A ferromagnet with one antiferromagnetic bond on a graph of six sites and eight bonds

For spins ½, Dᵢⱼ = 1/4 − Sᵢ·Sⱼ projects a pair on its singlet. Up to which K is the polarized state, of energy 0, a ground state?
  (a) H = 2D₁₂ + 3D₁₃ + 4D₂₅ + 4D₃₄ + 2D₃₅ + 2D₄₆ + 3D₅₆ − K·D₂₄
  (b) H = D₁₂ + D₁₃ + D₂₄ + D₂₅ + D₃₄ + D₃₅ + D₅₆ − K·D₄₆
  (c) H = D₁₂ + D₁₃ + 4D₂₄ + D₂₅ + D₃₄ + D₃₅ + D₅₆ − K·D₄₆
  (d) H = D₁₂ + D₁₃ + 4D₂₄ + 4D₃₄ + 4D₃₅ + D₄₆ + D₅₆ − K·D₂₅

Bounds are rounded outwards (lower ones down, upper ones up).

(a) By the octopus inequality of Caputo, Liggett and Richthammer, a star of positive couplings obeys Σᵢ JᵢDₖᵢ ≥ Σ JᵢJⱼDᵢⱼ/ΣJ, summed over the pairs of its ends, just as a star of conductances equals a mesh. Remove sites 1, 6, 3 and 5 in turn:
  2D₁₂ + 3D₁₃ ≥ (6/5)D₂₃
  2D₄₆ + 3D₅₆ ≥ (6/5)D₄₅
  (6/5)D₂₃ + 4D₃₄ + 2D₃₅ ≥ (2/3)D₂₄ + (1/3)D₂₅ + (10/9)D₄₅, making (13/3)D₂₅ and (104/45)D₄₅
  (13/3)D₂₅ + (104/45)D₄₅ ≥ (104/69)D₂₄, making (50/23)D₂₄
So H ≥ (50/23 − K)D₂₄, whatever the number of flipped spins.

One flipped spin with amplitudes cᵢ has 2⟨ψ|Dᵢⱼ|ψ⟩ = (cᵢ − cⱼ)². Take the network's voltages, in reverse order: c₂ = 23, c₄ = 0,
  c₅ = (15c₂ + 8c₄)/23 = 15
  c₃ = (10c₄ + 5c₅ + 3c₂)/18 = 8
  c₆ = (2c₄ + 3c₅)/5 = 9
  c₁ = (2c₂ + 3c₃)/5 = 14
Then 2⟨ψ|H|ψ⟩ = 2·9² + 3·6² + 4·8² + 4·8² + 2·7² + 2·9² + 3·6² − 23²K = 1150 − 529K. The threshold is exactly K = 50/23 ≈ 2.1739.

Subtracting the mean of c leaves this unchanged, and makes the squared norm 1095 − 69²/6 = 603/2. At K = 3, then, the ground-state energy is at least 50/23 − 3 = −19/23 ≥ −0.8261 and at most (1150 − 1587)/(2·(603/2)) = −437/603 ≤ −0.7247. Numerically (uncertified) it is −0.735.

(b) Remove sites 1, 2, 3 and 5 in turn:
  D₁₂ + D₁₃ ≥ (1/2)D₂₃
  (1/2)D₂₃ + D₂₄ + D₂₅ ≥ (1/5)D₃₄ + (1/5)D₃₅ + (2/5)D₄₅, making (6/5)D₃₄ and (6/5)D₃₅
  (6/5)D₃₄ + (6/5)D₃₅ ≥ (3/5)D₄₅, making D₄₅
  D₄₅ + D₅₆ ≥ (1/2)D₄₆
So H ≥ (1/2 − K)D₄₆.

The voltages are c₄ = 4, c₆ = 0,
  c₅ = (c₆ + c₄)/2 = 2
  c₃ = (c₄ + c₅)/2 = 3
  c₂ = (2c₄ + 2c₅ + c₃)/5 = 3
  c₁ = (c₂ + c₃)/2 = 3
Then 2⟨ψ|H|ψ⟩ = 1² + 1² + 1² + 1² + 2² − 4²K = 8 − 16K. The threshold is exactly K = 1/2 = 0.5.

The squared norm becomes 47 − 15²/6 = 19/2. At K = 1, then, the ground-state energy is at least 1/2 − 1 = −1/2 = −0.5 and at most (8 − 16)/(2·(19/2)) = −8/19 ≤ −0.4210. Numerically it is −0.441.

(c) Remove sites 1, 2, 3 and 5 in turn:
  D₁₂ + D₁₃ ≥ (1/2)D₂₃
  (1/2)D₂₃ + 4D₂₄ + D₂₅ ≥ (4/11)D₃₄ + (1/11)D₃₅ + (8/11)D₄₅, making (15/11)D₃₄ and (12/11)D₃₅
  (15/11)D₃₄ + (12/11)D₃₅ ≥ (20/33)D₄₅, making (4/3)D₄₅
  (4/3)D₄₅ + D₅₆ ≥ (4/7)D₄₆
So H ≥ (4/7 − K)D₄₆.

The voltages are c₄ = 21, c₆ = 0,
  c₅ = (3c₆ + 4c₄)/7 = 12
  c₃ = (5c₄ + 4c₅)/9 = 17
  c₂ = (8c₄ + 2c₅ + c₃)/11 = 19
  c₁ = (c₂ + c₃)/2 = 18
Then 2⟨ψ|H|ψ⟩ = 1² + 1² + 4·2² + 7² + 4² + 5² + 12² − 21²K = 252 − 441K. The threshold is exactly K = 4/7 ≈ 0.5714.

The squared norm becomes 1559 − 87²/6 = 595/2. At K = 1, then, the ground-state energy is at least 4/7 − 1 = −3/7 ≥ −0.4286 and at most (252 − 441)/(2·(595/2)) = −27/85 ≤ −0.3176. Numerically it is −0.331.

(d) Remove sites 1, 6, 3 and 4 in turn:
  D₁₂ + D₁₃ ≥ (1/2)D₂₃
  D₄₆ + D₅₆ ≥ (1/2)D₄₅
  (1/2)D₂₃ + 4D₃₄ + 4D₃₅ ≥ (4/17)D₂₄ + (4/17)D₂₅ + (32/17)D₄₅, making (72/17)D₂₄ and (81/34)D₄₅
  (72/17)D₂₄ + (81/34)D₄₅ ≥ (648/425)D₂₅, making (44/25)D₂₅
So H ≥ (44/25 − K)D₂₅.

The voltages are c₂ = 25, c₅ = 0,
  c₄ = (16c₂ + 9c₅)/25 = 16
  c₃ = (8c₄ + 8c₅ + c₂)/17 = 9
  c₆ = (c₄ + c₅)/2 = 8
  c₁ = (c₂ + c₃)/2 = 17
Then 2⟨ψ|H|ψ⟩ = 8² + 8² + 4·9² + 4·7² + 4·9² + 8² + 8² − 25²K = 1100 − 625K. The threshold is exactly K = 44/25 = 1.76.

The squared norm becomes 1315 − 75²/6 = 755/2. At K = 2, then, the ground-state energy is at least 44/25 − 2 = −0.24 and at most (1100 − 1250)/(2·(755/2)) = −30/151 ≤ −0.1986. Numerically it is −0.202.